A correlation in the Blume–Emery–Griffiths model on the NbO net

The infinite NbO net has sites A, B and C in each cell (x,y,z). The bonds are A–B, A–B(−1,−1,0), A–C, A–C(−1,0,−1), B–C(0,1,0), B–C(0,0,−1) and their translates, where a bare letter means cell 0. Each site has a spin σ = +1, 0 or −1. The Boltzmann weight has a factor (1/4)^(σᵢσⱼ) · (1/2)^(σᵢ²σⱼ²) for each bond and (1/10)^(σᵢ²) for each site. Bound ⟨σᵢ²σⱼ²⟩ on sites A and C, averaged over the lattice's symmetries, in any periodic Gibbs state.

Bounds are rounded outwards (lower ones down, upper ones up), and the gaps between them come from the printed numbers.

Averaging over lattice symmetries and reversing all spins keeps a state Gibbs. In a Gibbs state any finite set of free sites has Boltzmann probabilities given its boundary (the Dobrushin–Lanford–Ruelle equations), but the boundary's distribution is unknown. So any quantity's average lies between its least and greatest conditional mean, and terms that average to zero by symmetry may be added to it first. The tables give these conditional means, with one boundary state for each distinct row of means, and in each ⟨X⟩ is the wanted average.

Let site 0 = A be free, with the boundary 1 = B, 2 = B(−1,−1,0), 3 = C, 4 = C(−1,0,−1). Take X = (σ₀²σ₁² + σ₀²σ₂² + σ₀²σ₃² + σ₀²σ₄²)/4, Y = σ₀² and V = (σ₁² + σ₂² + σ₃² + σ₄²)/4. By symmetry ⟨Y⟩ = ⟨V⟩.
boundary | odds +:0:− | X | Y | V | X + (9/8)(Y − V)
++++ | 1:40960:65536 | 0.6154 | 0.6154 | 1 | 0.183
+++0 | 1:5120:4096 | 0.333 | 0.445 | 3/4 | −0.010
+++− | 1:2560:256 | 0.0912 | 0.0912 | 1 | −0.931
++00 | 1:640:256 | 0.143 | 257/897 | 1/2 | −0.097
++0− | 1:320:16 | 51/1348 | 17/337 | 3/4 | −0.749
++−− | 1:160:1 | 1/81 | 1/81 | 1 | −1.099
+000 | 1:80:16 | 17/388 | 17/97 | 1/4 | −0.040
+00− | 1:40:1 | 1/42 | 1/21 | 1/2 | −0.485
0000 | 1:10:1 | 0 | 1/6 | 0 | 3/16
X is least at 0000, so ⟨X⟩ ≥ 0. X + (9/8)(Y − V) is greatest at 0000, so ⟨X⟩ ≤ 3/16.

Let sites 0 = B(−1,−1,0) and 1 = A be free, with the boundary 2 = A(−1,−1,0), 3 = C(−1,0,0), 4 = C(−1,−1,−1), 5 = B, 6 = C, 7 = C(−1,0,−1). Take X = σ₀²σ₁², Y = (σ₀²σ₂² + σ₀²σ₃² + σ₀²σ₄² + σ₁²σ₅² + σ₁²σ₆² + σ₁²σ₇²)/6, V = σ₀σ₁ and W = (σ₀σ₂ + σ₀σ₃ + σ₀σ₄ + σ₁σ₅ + σ₁σ₆ + σ₁σ₇)/6. By symmetry ⟨X⟩ = ⟨Y⟩ and ⟨V⟩ = ⟨W⟩.
boundary | X | Y | V | W | X − (11/12)(X − Y) − (9/13)(V − W) | X − (5/3)(X − Y) − 3(V − W)
++++++ | 0.030 | 0.329 | 0.030 | −0.328 | 0.056 | −0.546
+++++0 | 0.0190 | 0.2537 | 0.0166 | −0.2524 | 0.048 | −0.397
+++++− | 0.0054 | 0.2344 | −1×10⁻⁵ | −0.2215 | 0.062 | −0.277
++++00 | 0.0195 | 0.2252 | −4×10⁻⁵ | −0.2198 | 0.056 | −0.297
++++0− | 0.0225 | 0.2389 | −0.0198 | −0.2225 | 0.081 | −0.225
++++−− | 0.0415 | 0.2622 | −0.0412 | −0.2385 | 0.107 | −0.183
+++000 | 0.0784 | 0.2235 | −0.0691 | −0.2234 | 0.105 | −0.143
+++00− | 0.1376 | 0.2784 | −0.1366 | −0.2763 | 0.170 | −0.047
+++0−− | 0.2253 | 0.3756 | −0.2251 | −0.3751 | 0.259 | 0.026
+++−−− | 0.330 | 0.536 | −0.330 | −0.536 | 0.376 | 0.055
++0++0 | 0.0123 | 0.1549 | 0.0096 | −0.1528 | 0.031 | −0.237
++0++− | 0.00353 | 0.11283 | −0.00011 | −0.09745 | 0.036 | −0.106
++0+00 | 0.0126 | 0.1099 | −0.0004 | −0.1044 | 0.030 | −0.137
++0+0− | 0.0145 | 0.1118 | −0.0128 | −0.0950 | 0.047 | −0.070
++0+−− | 0.0269 | 0.1297 | −0.0267 | −0.1075 | 0.065 | −0.044
++0000 | 0.0506 | 0.0962 | −0.0446 | −0.0955 | 0.057 | −0.026
++000− | 0.0905 | 0.1407 | −0.0898 | −0.1376 | 0.103 | 0.031
++00−− | 0.1508 | 0.2266 | −0.1506 | −0.2256 | 0.168 | 0.052
++−++− | 0.0008 | 0.0488 | −0.0003 | −0.0142 | 0.035 | 0.039
++−+00 | 0.0030 | 0.0508 | −0.0010 | −0.0311 | 0.026 | −0.008
++−+0− | 0.003 | 0.041 | −0.002 | −0.007 | 0.034 | 0.051
++−+−− | 0.0046 | 0.0524 | −0.0045 | −0.0156 | 0.041 | 0.051
++−000 | 0.0089 | 0.0255 | −0.0079 | −0.0075 | 0.024 | 0.038
++−00− | 0.0157 | 0.0587 | −0.0155 | −0.0355 | 0.041 | 0.027
+00+00 | 0.0104 | 0.0527 | −0.0035 | −0.0446 | 0.021 | −0.042
+00+0− | 0.0089 | 0.0453 | −0.0078 | −0.0258 | 0.030 | 0.016
+00000 | 0.0310 | 0.0295 | −0.0273 | −0.0260 | 0.031 | 0.032
+0000− | 0.054 | 0.065 | −0.053 | −0.059 | 0.060 | 0.054
+0−+0− | 17/7057 | 0.032 | −0.002 | 0 | 0.031 | 0.058
+0−000 | 17/2017 | 97/6051 | −0.0074 | 0 | 0.021 | 0.043
000000 | 17/577 | 0 | −15/577 | 0 | 0.02045 | 101/1731
X − (11/12)(X − Y) − (9/13)(V − W) is least at 000000, so ⟨X⟩ ≥ 0.0204. X − (5/3)(X − Y) − 3(V − W) is greatest at 000000, so ⟨X⟩ ≤ 101/1731.

Using every such identity gives a linear program for the boundary states' probabilities. Each row below adds one set of free sites, which replaces any that it contains. Gaps are relative to |⟨σᵢ²σⱼ²⟩ − 4/9|, the distance from random states, which is 0.411 at the last row's midpoint.
region added | unknowns | ⟨σᵢ²σⱼ²⟩ ≥ | ⟨σᵢ²σⱼ²⟩ ≤ | gap | time
each single site | 13 | 0.001 | 0.187 | 45% | 0.01 s
B(−1,−1,0), A | 91 | 0.021 | 0.057 | 8.8% | 0.03 s
A, B, A(1,1,0) | 664 | 0.023 | 0.050 | 6.6% | 0.6 s
C(−1,−1,−1), B(−1,−1,0), A | 1,617 | 0.027 | 0.040 | 3.2% | 5 s

In row 2, the range is [0.0008, 0.330] from one region and its own symmetries alone, [0.020, 0.110] with identities between single sites and [0.021, 0.057] with those between pairs. The largest shifts, in total variation, that each neighbour alone can cause in a site's distribution sum to as much as 4×0.525 = 2.10, so Dobrushin's criterion does not apply. With the weight (1/4)^(σᵢσⱼ) changed to w^(σᵢσⱼ), row 2 gives [0.040, 0.960] at w = 1/10, [0.028, 0.381] at w = 1/6, [0.015, 0.019] at w = 2/5 and [0.011, 0.013] at w = 3/5.